Temple's bound for an excited level of Li₄H₄¹⁵⁺ as a 4-pointed star

Nuclei 1–4 (charge 3) are at height z = 0, 1.05 from the z axis, at azimuths 0°, 90°, 180° and 270°; nuclei 5–8 (charge 1) are at height z = 0, 1.65 from the z axis, at azimuths 45°, 135°, 225° and 315°. They are held fixed. An electron in ℝ³, at distances r₁, …, r₈ from them, has H = −½Δ − 3/r₁ − 3/r₂ − 3/r₃ − 3/r₄ − 1/r₅ − 1/r₆ − 1/r₇ − 1/r₈ in atomic units. We enclose the lowest level E that transforms like x²−y² under D₄h, about the centroid, from a trial function's mean ⟨H⟩ and variance σ².

Bounds are rounded outwards (lower ones down, upper ones up), and gaps come from the printed numbers. Each basis's ⟨H⟩ and Eckart's numerator are rounded up, and ρ and Eckart's denominator down.

The point group D₄h makes the sites within {1–4} and {5–8} equivalent. The distances, which the sums use unrounded, are
site | to 1 | to 2 | to 3 | to 4 | to 5 | to 6 | to 7 | to 8 | others' charge/distance, summed
1 | 0 | 1.48 | 2.1 | 1.48 | 1.17 | 2.51 | 2.51 | 1.17 | 7.97
5 | 1.17 | 1.17 | 2.51 | 2.51 | 0 | 2.33 | 3.3 | 2.33 | 8.67

All trial functions below have E's symmetry. If ρ is at most the next level of that symmetry, then ⟨(H−E)(H−ρ)⟩ ≥ 0, so E ≥ ⟨H⟩ − σ²/(ρ − ⟨H⟩) once ⟨H⟩ < ρ. Birman–Schwinger with N Sturmian shells on each of the 8 sites and a bounded tail certifies these floors under the first three such levels:
N | lowest | second | third | time
2 | −26.9 | −17.1 | −16.8 | 20 ms
4 | −15.9 | −8.92 | −7.91 | 10 ms
6 | −13.0 | −7.01 | −5.40 | 20 ms
8 | −12.3 | −6.54 | −4.76 | 50 ms
12 | −12.0 | −6.38 | −4.63 | 0.2 s
19 | −11.87 | −6.334 | −4.613 | 3.8 s
So take ρ = −6.34.

As a first trial function u, add up
3e^(−1.2rᵢ²) + 10e^(−6rᵢ²) + 6e^(−40rᵢ²) for i = 1,3, and its negative for i = 2,4.
With T = −½Δ and V = T − H, normalized u has ⟨T⟩ = 6.75, ⟨V⟩ = 18.46, ‖Tu‖² = 126.8, 2⟨Tu,Vu⟩ = 403.7 and ⟨V²⟩ = 439.1. So ⟨H⟩ is in [−11.71, −11.70] and σ² = ‖Hu‖² − ⟨H⟩² ≈ 126.8 − 403.7 + 439.1 − 137.0, from unrounded integrals, is at most 25.3, which gives E ≥ −11.71 − 25.3/5.36 ≥ −16.5.

Now give each site Gaussians with exponents 0.12×2.5ʲ, j = 0–32 for s, 0–16 for p, 0–7 for d and 2–5 for f, and keep their combinations of that symmetry; the interval integrals take 16 s. Temple uses the Ritz vector, and Lehmann's bound is Temple's maximized over the basis, which grows in j or in angular momentum, whichever gives the smaller σ². The split is the percentage of σ² within 0.03 of a site, from 0.03 to 0.3, and beyond 0.3 (uncertified).
basis | size | ⟨H⟩ | σ² ≤ | split | Temple | Lehmann | its gap/(−E)
s, j≤4 | 5 | −11.43 | 30.2 | 36/55/9 | −17.4 | −13.2 | 15%
s, j≤7 | 8 | −11.79 | 17.5 | 84/15/1 | −15.1 | −13.0 | 10%
s, j≤11 | 12 | −11.809 | 3.50 | 94/2/4 | −12.45 | −12.24 | 3.6%
s, j≤16 | 17 | −11.8098 | 0.525 | 65/4/31 | −11.906 | −11.887 | 0.65%
s, j≤21 | 22 | −11.8098 | 0.219 | 16/10/74 | −11.850 | −11.840 | 0.26%
sp, j≤21 | 56 | −11.82728 | 0.0509 | 70/3/27 | −11.8366 | −11.8356 | 0.070%
sp, j≤26 | 61 | −11.82728 | 0.0192 | 21/8/71 | −11.8308 | −11.8303 | 0.026%
spd, j≤26 | 85 | −11.827983 | 0.00459 | 78/3/19 | −11.82882 | −11.82877 | 0.0067%
spd, j≤32 | 91 | −11.827983 | 0.00131 | 21/10/69 | −11.82823 | −11.82818 | 0.0017%
spdf, j≤32 | 107 | −11.8280033 | 0.000565 | 43/9/48 | −11.828107 | −11.828097 | 0.00079%
In the last row Temple's bound is 0.000565/5.49 ≈ 0.00010 under ⟨H⟩, and beats the Sturmian floor −11.87.

Raising the top exponent from 2861 to 279397 divides σ² by 6.7 and lifts Temple's bound by 0.54, while the unrounded ⟨H⟩ moves by 4×10⁻⁵. In the row s, j≤4, Lehmann's vector cuts Temple's error, measured from −11.8280033, 4.1-fold although only 29% of it is the wanted state; 66% is the last row's second Ritz state, at −6.32.

Leaving out some of the 107 functions moves the two unrounded bounds as follows:
left out | ⟨H⟩ rises by | Lehmann falls by
j>11 | 4.4×10⁻⁵ | 0.11
exponents up to 0.3 | 3.2×10⁻⁷ | 8.8×10⁻⁷
p | 0.0067 | 0.0017
d | 0.00035 | 0.0011
f | 2.0×10⁻⁵ | 8.3×10⁻⁵
those on {1–4} | 1.4 | 1.4
those on {5–8} | 0.00013 | 0.00049

The second level's floor from N = 2, −17.1, is under E itself and can't serve as ρ. With ρ = −8.92 from N = 4, Temple's last gap would be 0.00019 in place of 0.00010. Lehmann's method with two levels under ρ = −4.62 gives E ≥ −11.828075. Its floor for the second level of this symmetry, with the second Ritz value, puts that level in [−6.32168, −6.32150], which is [5.50632, 5.50658] above E. By Eckart's inequality, at most (⟨H⟩ − E)/(ρ − E) ≤ 7.2×10⁻⁵/5.48 ≤ 1.4×10⁻⁵ of the last Ritz vector's squared norm lies outside the true state. Altogether −11.828075 ≤ E ≤ −11.8280033.